The order of the low levels of LiHe₂H⁶⁺ (line with spacings R, 2R/3 and R, R = 1.25 bohr)

Two electrons move in the continuum around fixed nuclei: He(1), He(2), Li and H lie on a line in that order, with spacings R, 2R/3 and R, where R = 1.25. In atomic units Ĥ = h₁ + h₂ + 1/r₁₂, with h = −∇²/2 − 2/r_He(1) − 2/r_He(2) − 3/r_Li − 1/r_H. Energies omit the nuclear repulsion, 6/0.8333 + 3/1.25 + 4/1.25 + 2/2.0833 + 6/2.0833 + 2/3.3333 ≈ 17.240. The point group is C∞v, of whose rotations about the z axis only multiples of 45° are used to sort the states. Levels are numbered 1¹Σ⁺, 2¹Σ⁺, … in each sector. How much of their order can be proved?

Bounds are rounded outwards (lower ones down, upper ones up). Gaps come from the printed numbers.

The states of h below −2.25 are counted by the eigenvalues above 1 of its Birman–Schwinger kernel. Expanding that in 1540 Sturmians, with a bound on the rest, shows that eigenvalue number 16 is at most 0.958, so there are only 15: 7×σ + 3×π + δ. Gaussian orbitals |i⟩ approximate those, and 4×σ + 2×π more allow for correlation. Bounds on their residuals prove h ≥ Σ eᵢ|i⟩⟨i| − 2.25(1 − P), where P projects on all 23. These are the main ones used below, with their radius about the centre of charge, their mean inverse distance from each kind of centre (which shows where they sit) and their e:

orbital | √⟨r²⟩ | ⟨1/r_He(1)⟩ | ⟨1/r_He(2)⟩ | ⟨1/r_Li⟩ | ⟨1/r_H⟩ | e
1σ | 0.698 | 0.54 | 1.58 | 2.78 | 0.71 | −8.899
2σ | 1.00 | 1.05 | 1.79 | 1.33 | 0.54 | −6.296
3σ | 1.52 | 1.78 | 1.11 | 0.78 | 0.50 | −4.848
1π | 1.23 | 0.56 | 0.99 | 1.01 | 0.55 | −4.299
4σ | 1.8 | 0.53 | 0.67 | 1.08 | 1.13 | −3.869
5σ | 1.8 | 0.49 | 0.84 | 0.69 | 0.74 | −3.218

Without repulsion a configuration has its bare energy, the sum of its e. A state with an electron outside P is only known to lie above −8.899 − 2.25 = −11.149, a ceiling on every bound from these orbitals. Bazley's projection restores part of the repulsion: by Cauchy–Schwarz, 1/r₁₂ is at least the operator that is (Q r₁₂ Q)⁻¹ on a set Q of configurations and 0 elsewhere, so that replacement lowers every level. Here Q holds all 529 products, and the true Ĥ in the same space gives upper bounds (14 s). Each gap is relative to the level's distance below the one-electron ion at −8.898.

level | leading configuration (uncertified) | its bare energy | lower | upper | gap
1¹Σ⁺ | (1σ)² 97% | −8.899 − 8.899 = −17.798 | −16.261 | −16.132 | 1.8%
1³Σ⁺ | 1σ 2σ 97% | −8.899 − 6.296 = −15.195 | −14.365 | −14.346 | 0.35%
2¹Σ⁺ | 1σ 2σ 85% | −8.899 − 6.296 = −15.195 | −14.078 | −13.998 | 1.6%
2³Σ⁺ | 1σ 3σ 97% | −8.899 − 4.848 = −13.747 | −13.069 | −13.047 | 0.53%
3¹Σ⁺ | 1σ 3σ 87% | −8.899 − 4.848 = −13.747 | −12.899 | −12.817 | 2.1%
1³Π | 1σ 1π 98% | −8.899 − 4.299 = −13.198 | −12.374 | −12.350 | 0.70%
1¹Π | 1σ 1π 95% | −8.899 − 4.299 = −13.198 | −12.271 | −12.213 | 1.7%
3³Σ⁺ | 1σ 4σ 99% | −8.899 − 3.869 = −12.768 | −12.074 | −12.047 | 0.86%
4¹Σ⁺ | 1σ 4σ 95% | −8.899 − 3.869 = −12.768 | −11.965 | −11.863 | 3.4%
5¹Σ⁺ | (2σ)² 62% | −6.296 − 6.296 = −12.592 | −11.605 | −11.552 | 2.0%
4³Σ⁺ | 1σ 5σ 98% | −8.899 − 3.218 = −12.117 | −11.497 | −11.466 | 1.2%

The same calculation puts every other level at −11.452 or above, so exactly 5·1 + 1·2 + 4·3 + 1·6 = 25 states lie lower, counting each level's spin and spatial degeneracy. The proved order is 1¹Σ⁺ < 1³Σ⁺ < 2¹Σ⁺ < 2³Σ⁺ < 3¹Σ⁺ < 1³Π < 1¹Π < 3³Σ⁺ < 4¹Σ⁺ < 5¹Σ⁺ < 4³Σ⁺.

Separate Temple–Lehmann bounds with correlated Gaussians narrow 1¹Σ⁺ to [−16.1422615, −16.1421862], 1³Σ⁺ to [−14.347656, −14.347286], 2¹Σ⁺ to [−14.00555, −14.00510], 3¹Σ⁺ to [−12.8285, −12.8269] and 1³Π to [−12.35455, −12.35342].

Where one configuration makes up at least half of both a triplet and a singlet of the same symmetry, the best of these enclosures test Hund's rule. The means are those of the pure configuration in each spin:

configuration | levels | ⟨r₁₂⟩ | ⟨1/r₁₂⟩ | singlet − triplet | lower level
1σ 2σ | 1³Σ⁺, 2¹Σ⁺ | 1.32, 1.06 | 0.888, 1.39 | [0.341736, 0.342556] | triplet
1σ 3σ | 2³Σ⁺, 3¹Σ⁺ | 1.75, 1.69 | 0.690, 0.856 | [0.2185, 0.2421] | triplet
1σ 1π | 1³Π, 1¹Π | 1.33, 1.20 | 0.883, 1.08 | [0.08242, 0.14155] | triplet
1σ 4σ | 3³Σ⁺, 4¹Σ⁺ | 1.60, 1.56 | 0.734, 0.923 | [0.082, 0.211] | triplet